A ground-state bootstrap for the chain of ℤ₂ matter and link spins

Each cell n ∈ ℤ has two spins ½, with Pauli matrices (Xₙ, Yₙ, Zₙ) and (X′ₙ, Y′ₙ, Z′ₙ), and

H = Σₙ [−XₙZ′ₙXₙ₊₁ − Zₙ − X′ₙ − 0.5 Z′ₙ].

Without a trial state, bound ⟨X′ₙ⟩ and the energy per cell, e, in every translation-invariant ground state.

Bounds are rounded outwards (lower ones down, upper ones up). Widths and percentages come from the printed bounds.

A ground state is stationary and no local operator A can lower its energy, so ⟨[H, A]⟩ = 0 and ⟨A†[H, A]⟩ ≥ 0. For example,

[H, Xₙ] = 2i(−Yₙ),
[H, Zₙ] = 2i(Xₙ₋₁Z′ₙ₋₁Yₙ + YₙZ′ₙXₙ₊₁),
[H, X′ₙ] = 2i(−0.5Y′ₙ − XₙY′ₙXₙ₊₁),
[H, Z′ₙ] = 2i(Y′ₙ).

A semidefinite program over locally translation-invariant density matrices on five spins (ordered 1, 1′, 2, …) gives only ⟨X′ₙ⟩ ≥ −1. Each line adds one equation, or the real part of one inequality, rescaled and with its strings translated to the origin. It was picked for its gain and brevity, from up to 12 violated ones tried at that step. Its value at the previous optimum and the program's new bound follow.
- A = Y′₁ + iZ′₁: ⟨4X′₁ + Z′₁ + 2X₁Z′₁X₂⟩ ≥ 4 (was −4.00), and now ⟨X′ₙ⟩ ≥ 0.279.
- A = 3X₁ + iY₁: ⟨5Z₁ + X₁Z′₁X₂⟩ ≥ 3 (was 0.96), and now ⟨X′ₙ⟩ ≥ 0.363.
- A = Y′₁ + 2iZ′₁: ⟨10X′₁ + Z′₁ + 2X₁Z′₁X₂⟩ ≥ 8 (was 6.18), and now ⟨X′ₙ⟩ ≥ 0.573.
- A = X₁Z′₁Y₂: ⟨Z₁ − X₁Y′₁Y₂ − X₁Z′₁X₂ + Y₁Z′₁Y₂ + X₁Z′₁Z₂Z′₂X₃⟩ = 0 (was −0.63), and now ⟨X′ₙ⟩ ≥ 0.587.

Starting afresh from ⟨X′ₙ⟩ ≤ 1:
- A = X₁Y′₁X₂: ⟨2X′₁ + X₁X′₁X₂ − 2X₁Y′₁Y₂ − 2X₁Z′₁X₂ − 2Y₁Y′₁X₂⟩ = 0 (was 2.00), and now ⟨X′ₙ⟩ ≤ 0.972.
- A = X₁X′₁Y₂X′₂: ⟨2X₁X′₁X₂X′₂ − X₁X′₁Y₂Y′₂ − X₁Y′₁Y₂X′₂ − 2Y₁X′₁Y₂X′₂⟩ = 0 (was −2.53), and now ⟨X′ₙ⟩ ≤ 0.944.
- A = X′₁Z₂Y′₂: ⟨X′₁Z₂X′₂ − 2X′₁Z₂Z′₂ − Y′₁Z₂Y′₂⟩ = 0 (was 0.86), and now ⟨X′ₙ⟩ ≤ 0.921.
- A = Y₁Z′₁X₂: ⟨Z₁ − X₁Z′₁X₂ − Y₁Y′₁X₂ + Y₁Z′₁Y₂ + X₁Z′₁Z₂Z′₂X₃⟩ = 0 (was −0.48), and now ⟨X′ₙ⟩ ≤ 0.893.

Starting afresh from e ≤ 2.315:
- A = 2Y′₁X₂ + iY′₁Y₂ + iZ′₁X₂: ⟨16Z₁ + 16X′₁ + 5Z′₁ − 16X′₁Z₂ − 4Z′₁Z₂ + 10X₁Z′₁X₂⟩ ≥ 16 (was −46.97), and now e ≤ 0.077.
- A = X′₁Y₂Z′₂X₃: ⟨2X′₁Z₂ − 2X′₁X₂Z′₂X₃ − 2X′₁Y₂Y′₂X₃ + 2X′₁Y₂Z′₂Y₃ + Y′₁Y₂Z′₂X₃⟩ = 0 (was −1.75), and now e ≤ −0.269.
- A = 2Y′₁ + 2iZ′₁ + Y′₁Z₂: ⟨8Z₁ − 18X′₁ − 5Z′₁ − 8X′₁Z₂ − 4Z′₁Z₂ − 10X₁Z′₁X₂⟩ ≤ −16 (was 16.58), and now e ≤ −0.503.

The state may be averaged over complex conjugation and over the Pauli strings that commute with H, which settles many equations. With the remaining ones that fit the window (for single strings A within it), and the inequalities of all A on k adjacent spins, the bounds are as follows. Widths are those of e, relative to the estimate |e| ≈ 2.2981 from the trial state below.

spins | k | equations | ⟨X′ₙ⟩ | e | width / |e| | time
3 | 1 | 2 | 0.594 to 0.971 | −2.373 to −1.885 | 21% | 0.07 s
4 | 1 | 12 | 0.634 to 0.894 | −2.348 to −1.948 | 17% | 0.1 s
5 | 3 | 56 | 0.797 to 0.848 | −2.3091 to −2.286 | 1.0% | 1 s
6 | 3 | 240 | 0.798 to 0.847 | −2.309 to −2.287 | 0.96% | 15 s

A matrix-product state of bond dimension 16 has ⟨X′ₙ⟩ = 0.8228 and proves e ≤ −2.2981. On five spins:

conditions | ⟨X′ₙ⟩
equations only | −0.864 to 0.864
equations, k = 1 | 0.662 to 0.864
equations, k = 2 | 0.707 to 0.863
equations, k = 3 | 0.797 to 0.848
e ≤ −2.2981 only | 0.683 to 0.882
equations, k = 3, e ≤ −2.2981 | 0.797 to 0.828

The interval from commutators, of width 0.051, is 3.9 times narrower than the one from the trial energy, of width 0.199. On five spins positivity alone gives e ≥ −2.3144, and commutators raise that to −2.3091, closing about 33% of its gap to −2.2981. Without a trial state, the best bounds are 0.798 ≤ ⟨X′ₙ⟩ ≤ 0.847 and −2.309 ≤ e ≤ −2.287. They come from the first table's row for six spins. The programs' certificates are not printed.